Shifting the density of three strictly correlated atoms on 10 sites of a simple cubic lattice

A finite lattice model has three atoms, at most one per site. The sites are A (0,1,0), B (1,1,0), C (0,0,1), D (1,0,1), E (2,0,1), F (0,1,1), G (1,1,1), H (2,1,1), J (1,2,1), K (2,1,2). The soft-core pair energy 200/(1 + r⁶/8) is rounded to w = 178, 100, 46, 22, 12, 7, 3 at squared distances r² = 1, 2, 3, 4, 5, 6, 8. For 0 ≤ x ≤ 0.6 the mean occupations are ρ = A x, B 0.4, C 0.2, D 0.5, E 0.2, F 0.2, G 0.3, H 0.6 − x, J x, K 0.6 − x. A plan is a mixture of configurations (lists of occupied sites) with these means, and V(x) is the least mean repulsion of any plan.

The pair energies are
    B   C   D   E   F   G   H   J   K
A 178 100  46   7 178 100  12  46   3
B      46 100  46 100 178 100 100  12
C         178  22 178 100  12  12   7
D             178 100 178 100  22  46
E                  12 100 178  12 100
F                     178  22 100  12
G                         178 178 100
H                             100 178
J                                  46

Lower bounds. For a potential u on the sites, let c be the least of repulsion minus summed u over the 120 configurations. Averaging over a plan gives V(x) ≥ c + Σ u_i ρ_i(x), a line of slope u_A + u_J − u_H − u_K. Each u below is optimal at the stated x, and a configuration that attains c is in brackets.
1. At x = 0, u = (0, 142, 14, 176, 166, 64, 294, 308, 64, 166) has c = 158 − 484 = −326 (ADH) and Σuρ = 566.2 − 410x, so V ≥ 240.2 − 410x.
2. At x = 0.6, u = (77, 185, 43, 107, 34, 160, 317, 98, 151, 0) has c = 114 − 335 = −221 (ADJ) and Σuρ = 328.8 + 130x, so V ≥ 107.8 + 130x.
3. Lines 1 and 2 cross at x ≈ 0.25, where u = (0, 108, 10, 108, 25, 74, 240, 98, 64, 0) has c = 114 − 172 = −58 (ADJ) and Σuρ = 249.8 − 34x, so V ≥ 191.8 − 34x.
4. Lines 1 and 3 cross at x ≈ 0.13, where u = (0, 98, 0, 98, 88, 64, 230, 171, 54, 73) has c = 158 − 269 = −111 (ADH) and Σuρ = 334 − 190x, so V ≥ 223 − 190x.
5. Lines 2 and 3 cross at x ≈ 0.51, where u = (28, 136, 43, 117, 34, 111, 268, 98, 92, 0) has c = 114 − 237 = −123 (ADJ) and Σuρ = 289.7 + 22x, so V ≥ 166.7 + 22x.
6. Lines 1 and 4 cross at x ≈ 0.08, where u = (0, 108, 0, 118, 118, 54, 250, 226, 64, 118) has c = 158 − 344 = −186 (ADH) and Σuρ = 418 − 280x, so V ≥ 232 − 280x.
7. Lines 3 and 5 cross at x ≈ 0.45, where u = (21.5, 129.5, 36.5, 132, 27.5, 98, 261.5, 95.5, 64, 0) has c = 114 − 217.5 = −103.5 (ADJ) and Σuρ = 285.95 − 10x, so V ≥ 182.45 − 10x.
8. Lines 2 and 5 cross at x ≈ 0.55, where u = (38, 146, 43, 107, 34, 121, 278, 98, 112, 0) has c = 114 − 257 = −143 (ADJ) and Σuρ = 293.7 + 52x, so V ≥ 150.7 + 52x.
9. Lines 1 and 6 cross at x ≈ 0.06, where u = (0, 142, 0, 162, 152, 64, 294, 294, 64, 152) has c = 158 − 456 = −298 (ADH) and Σuρ = 536.8 − 382x, so V ≥ 238.8 − 382x.
10. Lines 3 and 7 cross at x ≈ 0.39, where u = (0, 108, 15, 110.5, 27.5, 76.5, 240, 95.5, 64, 0) has c = 114 − 174.5 = −60.5 (ADJ) and Σuρ = 251.55 − 31.5x, so V ≥ 191.05 − 31.5x.
11. Lines 5 and 7 cross at x ≈ 0.49, where u = (24, 132, 39, 132, 30, 103, 264, 98, 69, 0) has c = 114 − 225 = −111 (ADJ) and Σuρ = 291.2 − 5x, so V ≥ 180.2 − 5x.

Upper bounds. At both ends, and wherever the highest line changes, a plan attains it:
x = 0: 0.3 BDK + 0.2 CGH + 0.1 BDH + 0.1 DHK + 0.1 EFH + 0.1 EGK + 0.1 FHK costs 0.3·158 + 0.2·290 + 0.1·300 + 0.1·324 + 0.1·212 + 0.1·300 + 0.1·212 = 240.2.
Lines 1 and 9, x = 1.4/28 = 0.05: 0.35 BDK + 0.2 CGH + 0.1 EFH + 0.1 EGK + 0.1 FHK + 0.05 ADH + 0.05 BDH + 0.05 DHJ costs 0.35·158 + 0.2·290 + 0.1·212 + 0.1·300 + 0.1·212 + 0.05·158 + 0.05·300 + 0.05·222 = 219.7.
Lines 9 and 6, x = 6.8/102 = 1/15: 11/30 BDK + 0.2 CGH + 2/15 EFH + 1/15 ADH + 1/15 DHJ + 1/15 EGK + 1/15 FHK + 1/30 BGK costs (11/30)·158 + 0.2·290 + (2/15)·212 + (1/15)·158 + (1/15)·222 + (1/15)·300 + (1/15)·212 + (1/30)·290 = 640/3.
Lines 6 and 4, x = 9/90 = 0.1: 0.3 BDK + 0.2 CGH + 0.2 EFH + 0.1 ADH + 0.1 BGK + 0.1 DJK costs 0.3·158 + 0.2·290 + 0.2·212 + 0.1·158 + 0.1·290 + 0.1·114 = 204.
Lines 4 and 3, x = 31.2/156 = 0.2: 0.2 AEG + 0.2 BDK + 0.2 DJK + 0.1 BCH + 0.1 BFH + 0.1 CGH + 0.1 DFH costs 0.2·207 + 0.2·158 + 0.2·114 + 0.1·158 + 0.1·222 + 0.1·290 + 0.1·222 = 185.
Lines 3 and 10, x = 0.75/2.5 = 0.3: 0.2 AEG + 0.1 ADJ + 0.1 BCH + 0.1 BDJ + 0.1 BDK + 0.1 BFK + 0.1 CGH + 0.1 DFH + 0.1 DJK costs 0.2·207 + 0.1·114 + 0.1·158 + 0.1·222 + 0.1·158 + 0.1·124 + 0.1·290 + 0.1·222 + 0.1·114 = 181.6.
Lines 10 and 7, x = 8.6/21.5 = 0.4: 0.25 ADJ + 0.15 AEG + 0.15 BDJ + 0.15 BFK + 0.1 CGH + 0.05 BCH + 0.05 BDK + 0.05 CEG + 0.05 DFH costs 0.25·114 + 0.15·207 + 0.15·222 + 0.15·124 + 0.1·290 + 0.05·158 + 0.05·158 + 0.05·222 + 0.05·222 = 178.45.
Lines 7 and 11, x = 2.25/5 = 0.45: 0.3 ADJ + 0.15 AEG + 0.15 BDJ + 0.15 BFK + 0.05 BCG + 0.05 BCH + 0.05 CEG + 0.05 CGH + 0.05 DFH costs 0.3·114 + 0.15·207 + 0.15·222 + 0.15·124 + 0.05·324 + 0.05·158 + 0.05·222 + 0.05·290 + 0.05·222 = 177.95.
Lines 11 and 5, x = 13.5/27 = 0.5: 0.4 ADJ + 0.1 AEG + 0.1 BCG + 0.1 BDJ + 0.1 BFH + 0.1 BFK + 0.1 CEG costs 0.4·114 + 0.1·207 + 0.1·324 + 0.1·222 + 0.1·222 + 0.1·124 + 0.1·222 = 177.7.
Lines 5 and 8, x = 16/30 = 8/15: 13/30 ADJ + 1/6 BCG + 0.1 AEG + 1/15 BDJ + 1/15 BFH + 1/15 BFK + 1/30 BEF + 1/30 CEJ + 1/30 EFG costs (13/30)·114 + (1/6)·324 + 0.1·207 + (1/15)·222 + (1/15)·222 + (1/15)·124 + (1/30)·158 + (1/30)·46 + (1/30)·290 = 5353/30.
Lines 8 and 2, x = 42.9/78 = 0.55: 0.45 ADJ + 0.15 BCG + 0.1 AEG + 0.05 BCJ + 0.05 BDJ + 0.05 BEF + 0.05 BFH + 0.05 BFK + 0.05 EFG costs 0.45·114 + 0.15·324 + 0.1·207 + 0.05·158 + 0.05·222 + 0.05·158 + 0.05·222 + 0.05·124 + 0.05·290 = 179.3.
x = 0.6: 0.5 ADJ + 0.2 BCG + 0.2 BEF + 0.1 AGJ costs 0.5·114 + 0.2·324 + 0.2·158 + 0.1·324 = 185.8.
Mixing neighbouring plans attains it in between, so V is exact throughout. Its greatest sag below its end-to-end chord is 37.07, and relative to that the largest gap was 118% with 2 lines, 30% with 3, 9.7% with 4, 5.3% with 5, 3.8% with 6, 0.99% with 7 or 8, 0.60% with 9 and 0.57% with 10.

At a kink two potentials are optimal, so their difference stops a combination of counts n from fluctuating:
x | slope | in every optimal plan
0.05 | −410 → −382 | n(ABFGJ) = 1
1/15 | −382 → −280 | 17n(ACJ) + 12n(F) − 5n(DG) − 17n(H) = −5
0.1 | −280 → −190 | 6n(F) + 4n(AC) + 2n(BJ) − 2n(E) − 5n(K) − 7n(H) = −3, and also n(HK) = 1
0.2 | −190 → −34 | 83n(HK) + 73n(E) + 10n(A) = 83, and also n(AHK) = 1
0.3 | −34 → −31.5 | 2n(C) + n(DEF) − n(H) = 1
0.4 | −31.5 → −10 | n(EHJK) = 1
0.45 | −10 → −5 | n(FJ) − n(DK) = 0
0.5 | −5 → 22 | 19n(J) + 4n(F) − 4n(HK) − 19n(D) = 0, and also n(FGJ) = 1
8/15 | 22 → 52 | 2n(J) + n(ABFG) − n(D) = 2
0.55 | 52 → 130 | n(ABFGJ) = 2
For any bias b between −190 and −34, V(x) − bx is least at x = 0.2.